Delsarte–Yudin bounds for 62 particles on the sphere S² with the double-Gaussian potential exp(−0.6r²) − 0.5 exp(−1.8r²)

N = 62 classical particles lie on the unit sphere in ℝ³, and r is the chord between two. The energy E sums exp(−0.6r²) − 0.5 exp(−1.8r²) over all 1891 pairs, and E₀ is its minimum. Particles may coincide.

Bounds, including those on the energy's second difference in N, are rounded outwards (lower ones down, upper ones up). Gaps and the slack on the trial come from the printed bounds, and shares of the slack are rounded so that they add up.

Write exp(−0.6r²) − 0.5 exp(−1.8r²) as f(t), with t = x·y = 1 − r²/2. The zonal polynomials of S² are P₁ = t, P₂ = (3t² − 1)/2, P₃ = (5t³ − 3t)/2, P₄ = (35t⁴ − 30t² + 3)/8, P₅ = (63t⁵ − 70t³ + 15t)/8, … By the addition theorem, each structure factor S_k = 1 + (1/31) Σ_pairs P_k(t) is a sum of squares. For h = Σ c_k P_k,
E = 1922 c₀ − 31 h(1) + Σ_pairs (f − h) + 31 Σ_(k≥1) c_k S_k,
so E₀ ≥ 1922 c₀ − 31 h(1) if h ≤ f and c₁, c₂, … ≥ 0. Numerically f = 0.309 + 0.266 P₁ + 0.0223 P₂ − 0.0462 P₃ − 0.0321 P₄ − 0.0133 P₅ − 0.00427 P₆ + … The negative P₃ term rules out h = f.

Linear programs find h, and interval arithmetic proves h ≤ f. The dual optimum (uncertified) gives a particle w partners at each contact point t, and its first negative S_k shows the least degree worth trying next.
degree | t (w) with w ≥ 0.01 | f(t) | lower bound | next S_k ≤ −0.002 (k ≤ 30) | seconds
1 | −0.337 (46.4), 1 (14.6) | 0.197, 0.5 | 509.8503 | – | 0.05

The best of 300 descents puts the particles on 4 sites, to within r = 0.02: 2 sites holding 16 and 2 sites holding 15. Pairs of sites lie at t = −0.358 (×1), −0.333 (×4), −0.308 (×1). Its S_k start 0.0036, 0.054, 34, 16, 0.090, 25. Its verified energy gives 509.8503 ≤ E₀ ≤ 509.9140. Random positions average 585.22, so the correlation energy (the amount that the upper bound saves) is 75.31. Relative to the correlation energy, the gap is 0.085% at degree 1.

A short certificate is exactly
h = 0.273333 + 0.22666 P₁,
with h ≤ f proved on 9 subintervals. It has h(1) = 0.499993 against f(1) = 0.5, so E₀ ≥ 509.8462. Its slack on the trial is 0.0678. From unrounded values, S₁ supplies 37.6% of that. The table shares out the rest, assigning the trial's pairs to the nearest local minimum of f − h.
t | P₁ | f | h | pairs | share of slack
−0.337 | −0.337 | 0.196949 | 0.196949 | 1441 | 57.7%
1 | 1 | 0.500000 | 0.499993 | 450 | 4.7%

The same h gives E₀ ≥ 0.1366665N² − 0.2499965N for every N.
N | lower | trial's sites × occupancy | upper
60 | 476.99961 | 4×15 | 477.00523
61 | 493.2862 | 1×16 + 3×15 | 493.3398
62 | 509.8462 | 2×16 + 2×15 | 509.9140
63 | 526.6795 | 3×16 + 1×15 | 526.7307
64 | 543.78620 | 4×16 | 543.79261
With the best bounds for 62, this puts E₀(63) − 2E₀(62) + E₀(61) between 0.13 and 0.37.

Must particles come close? If all pairs have r ≥ r₀, h ≤ f is only needed there, and degree 30 gives E ≥ 509.9251 for r₀ = 0.02. That exceeds the upper bound, so every ground state has a pair with r < 0.02.